Five impenetrable particles of unequal masses

Point particles of masses 2, 2, 4, 2 and 3 keep that order in a hard box of length 1. H = −Σ(1/mᵢ)∂ᵢ², and ψ vanishes at every contact, so this is a billiard in a 5-simplex. Bound its ground energy E, in units of π².

Bounds are rounded outwards (lower ones down, upper ones up). Percentages come from the printed bounds.

Equal masses m are free fermions with E = 55/m, and adding mass lowers E, so 55/4 ≤ E ≤ 55/2.

Let s₀, …, s₅ be the gaps. Their product φ is positive, and its local energy Hφ/φ, whose minimum is a lower bound (Barta), is 1/(s₀s₁) + 1/(s₁s₂) + 1/(2s₂s₃) + 1/(s₃s₄) + 2/(3s₄s₅). Apply AM–GM with the weights (8, 6, 4, 6, 7)/31. The resulting monomial is least at s = (8, 14, 10, 10, 13, 7)/62, so π²E ≥ 8×31³/(7⁷·8⁸·10²⁰·12¹²·13¹³·14¹⁴·16¹²·21⁷)^(1/31), or E ≥ 14.01.

Dropping the kinetic energy of every (k + 1)-th particle turns it into a wall that may stand anywhere. A block between walls costs e/length², and by Hölder the blocks together cost at least (Σ∛e)³. Unequal blocks are triangles and tetrahedra, certified by finite elements. Their e and all cube roots are rounded down.

k | frozen particles | blocks' masses and e | cost
1 | 1, 3, 5 | (2) 1/2; (2) 1/2 | (0.793 + 0.793)³ ≥ 3.989
1 | 2, 4 | (2) 1/2; (4) 1/4; (3) 1/3 | (0.793 + 0.629 + 0.693)³ ≥ 9.460
2 | 1, 4 | (2, 4) 1.821; (3) 1/3 | (1.221 + 0.693)³ ≥ 7.011
2 | 2, 5 | (2) 1/2; (4, 2) 1.821 | (0.793 + 1.221)³ ≥ 8.169
2 | 3 | (2, 2) 5/2; (2, 3) 2.062 | (1.357 + 1.272)³ ≥ 18.17
3 | 1, 5 | (2, 4, 2) 5.861 | (1.802)³ ≥ 5.851
3 | 2 | (2) 1/2; (4, 2, 3) 4.873 | (0.793 + 1.695)³ ≥ 15.40
3 | 3 | (2, 2) 5/2; (2, 3) 2.062 | (1.357 + 1.272)³ ≥ 18.17
3 | 4 | (2, 2, 4) 5.629; (3) 1/3 | (1.778 + 0.693)³ ≥ 15.08

Each particle moves in k of its k + 1 rows, so E ≥ 3.989 + 9.460 ≥ 13.44, E ≥ (7.011 + 8.169 + 18.17)/2 ≥ 16.67 and E ≥ (5.851 + 15.40 + 18.17 + 15.08)/3 ≥ 18.16. From above, try Πsᵃ, with a power a for each gap.

gap | adjacent Σ1/m | a | Σ(1/m)/(2a − 1) | mean s
s₀ | 1/2 | 5/4 | 1/3 | 3.5/23.5 = 0.149
s₁ | 1/2 + 1/2 = 1 | 7/4 | 2/5 | 4.5/23.5 = 0.191
s₂ | 1/2 + 1/4 = 3/4 | 3/2 | 3/8 | 4/23.5 = 0.170
s₃ | 1/4 + 1/2 = 3/4 | 3/2 | 3/8 | 4/23.5 = 0.170
s₄ | 1/2 + 1/3 = 5/6 | 3/2 | 5/12 | 4/23.5 = 0.170
s₅ | 1/3 | 5/4 | 2/9 | 3.5/23.5 = 0.149

With Σ(2a + 1) = 23.5 and the fourth column's sum, Dirichlet's integral gives π²E ≤ 22.5×21.5×(191/90)/4. A polynomial factor improves on it:

degree | terms | E ≤ | excess over 18.17 | time
0 | 1 | 26.01 | 43% | 5 ms
1 | 6 | 25.79 | 42% | 5 ms
2 | 21 | 24.04 | 32% | 6 ms
3 | 56 | 23.68 | 30% | 9 ms

So 18.17 ≤ E ≤ 23.68, where the lower bound is the cost of freezing particle 3, since each row is a bound by itself. The last trial state has the mean gaps (0.150, 0.192, 0.174, 0.174, 0.178, 0.132).